Weighted clusters for the spin-1 Heisenberg model on the hyperkagome lattice

Spins 1 sit on the infinite hyperkagome lattice (corner-sharing triangles in three dimensions). Its 3D cell has six sites (A1 to A6), and A4(0,1,0) is A4 shifted by (0,1,0) cells. Each cell's twelve bonds are equivalent, with J = 1: A1–A2, A1–A3, A1–A4, A1–A5, A2–A4(0,1,0), A2–A5, A2–A6(1,1,0), A3–A4, A3–A5(0,0,1), A3–A6, A4–A6(1,0,0), A5–A6(0,0,−1).
H = Σ J Sᵢ·Sⱼ counts each bond once, with ħ = 1. Bound the ground-state energy per site, e.

Bounds are rounded outwards (lower ones down, upper ones up), and a tiny safety margin can shift even round values. Unless stated otherwise, gaps and percentages come from the printed numbers.

Let c be the mean of ⟨S·S⟩ over the bonds. Then e = 2c. Adding angular momenta shows 3c ≥ −3 on a triangle (A1, A2, A5). Multiplying by 2/3 gives e ≥ −2.0000.

Any state bounds e from above. These repeat a unit along the given cell vectors, perhaps with commuting or disjoint gates on top, so that interval arithmetic can evaluate them on the infinite lattice.
optimized unit | repeated by | e ≤
six unentangled spins | (1,0,0) (0,1,0) (0,0,1) | −1 + 10⁻⁶
six spins with 12 commuting gates exp(−iθSᶻSᶻ), one a bond, in local axes | (1,0,0) (0,1,0) (0,0,1) | −1.2568
two 9-site clusters | (1,1,−1) (1,0,1) (0,1,1) | −1.2271
two 9-site clusters joined by four 3-site gates | (1,1,−1) (1,0,1) (0,1,1) | −1.3467

For Anderson's cluster bound, spread one cell's total coupling, 12 for c, over the matching terms in a cluster, to make an operator W. Averaged over its symmetry copies, ⟨W⟩ = 6e in the ground state, so e ≥ λ/6 for its lowest eigenvalue λ. The weights can be tuned, and other terms added with weights that cancel over equivalent places, since neither changes that average. These are six of 34 clusters tried with tuned weights, each the best trade-off of bound and simplicity in its size range, except V, picked as a weaker contrast:
I, A1 with three of its four neighbours: A1, A2, A5, A3
II, A1 with its four neighbours: A1, A2, A3, A4, A5
III, a triangle with four of its six neighbours: A1, A2, A5, A3, A3(0,0,−1), A4, A6(0,0,−1)
IV, A1 with its four neighbours and three further sites: A1, A2, A5, A3, A4, A6(0,0,−1), A3(0,0,−1), A6(1,0,0)
V, a bond with two of its five neighbours and four further sites: A1, A2, A3, A6(1,1,0), A6, A3(1,1,0), A4(−1,0,0), A4(1,1,0)
VI, A1 with its four neighbours and four further sites: A1, A2, A5, A3, A4, A6(0,0,−1), A3(0,0,−1), A6(1,0,0), A2(0,−1,0)

The table has certified lower bounds on e, with the number of free weights in brackets. The gap is from a row's best bound to the best trial state's energy, relative to that energy's magnitude, 1.3467.
cluster | sites | bonds | equal weights | tuned weights | added pair terms | added four-site terms | gap | seconds
I | 4 | 4 | −2.0001 | −1.8739 (3) | −1.6955 (6) | none free | 26% | <0.1
II | 5 | 6 | −1.6667 | −1.6001 (1) | −1.5348 (2) | none free | 14% | 0.2
III | 7 | 9 | −1.6569 | −1.5597 (4) | −1.5271 (12) | −1.5225 (21) | 13% | 0.8
IV | 8 | 10 | −1.7528 | −1.5590 (9) | −1.5228 (40) | −1.5159 (139) | 13% | 17
V | 8 | 7 | −2.8928 | −2.8351 (3) | −2.8343 (10) | −2.8343 (16) | 110% | 1
VI | 9 | 12 | −1.6273 | −1.5396 (5) | −1.5016 (22) | not run | 12% | 5
On VI, tuned weights close 31% of the gap from −1.6273 and added pair terms 14%. The 7 sites of III beat the 8 of V by 1.3118.

Number the sites of VI from 1 to 9. Each row's terms share its weight evenly.
for | terms | equal weight | mean in a ground state of that W | tuned weight
c | 1–2, 1–4 | 2 | −1.266 | 2.89
c | 1–3, 1–5 | 2 | −0.132 | 3.53
c | 2–3, 4–5 | 2 | −0.742 | 2.52
c | 3–6, 5–8 | 2 | −0.871 | 1.25
c | 3–7, 5–9 | 2 | −0.871 | 1.25
c | 6–7, 8–9 | 2 | −1.000 | 0.56
Equal weights let c be −1.266 on 1–2 but −0.132 on the equivalent 1–3. Tuning gives these two terms the weights 1.4 and 1.8, and both means become −0.770 in a mixture of the tuned W's lowest states. For total Sᶻ = 0, 1, 2, 3, 4, W's lowest levels are −9.2386, −9.2292, −9.1989, −9.1906, −9.0927, and no other sector goes below the least of them. With these rounded weights, interval Cholesky factorization proves W ≥ −9.2386, so e ≥ −1.5398. The table's −1.5396 comes from a separate certificate, with the weights tuned to seven decimals.

That optimum still tells apart operators that the lattice makes equivalent. Added terms equalize the sets (a), (b) and (c) in turn, each the best of up to four tried, using eight of the 17 further free weights.
set | added terms | mean just before its turn | weight
(a) | (S·S)² on 1–2, 1–4 | 1.412 | −0.271
(a) | (S·S)² on 1–3, 1–5 | 1.570 | 0.449
(a) | (S·S)² on 2–3, 4–5 | 1.346 | −0.298
(a) | (S·S)² on 3–6, 5–8 | 1.493 | 0.188
(a) | (S·S)² on 3–7, 5–9 | 1.493 | 0.257
(a) | (S·S)² on 6–7, 8–9 | 1.000 | −0.325
(b) | S·S on 1–7, 1–9 | 0.226 | −0.095
(b) | S·S on 2–5, 3–4 | 0.609 | 0.001
(b) | S·S on 2–6, 4–8 | 0.277 | 0.094
(c) | S·S on 2–8, 4–6 | −0.145 | −0.04
(c) | S·S on 3–9, 5–7 | 0.050 | 0.04
The six earlier weights are now 2.279, 3.513, 2.293, 1.681, 1.659, 0.575. With this rounding, W ≥ −9.0139, so e ≥ −1.5024, a gain of 0.0374. With unrounded weights, the three steps bring 91%, 8% and 1% of the gain. The table's −1.5016 comes from a separate certificate, with all 22 free weights tuned to seven decimals.

The best lower bound is the table's entry for VI with added pair terms, whose certificate isn't printed. So −1.5016 ≤ e ≤ −1.3467, which is 0.3467 to 0.5016 below the unentangled state's −1. Diagonalizing 12 sites with periods (1,1,0) (1,0,1) (0,1,1) gives an uncertified −1.4684.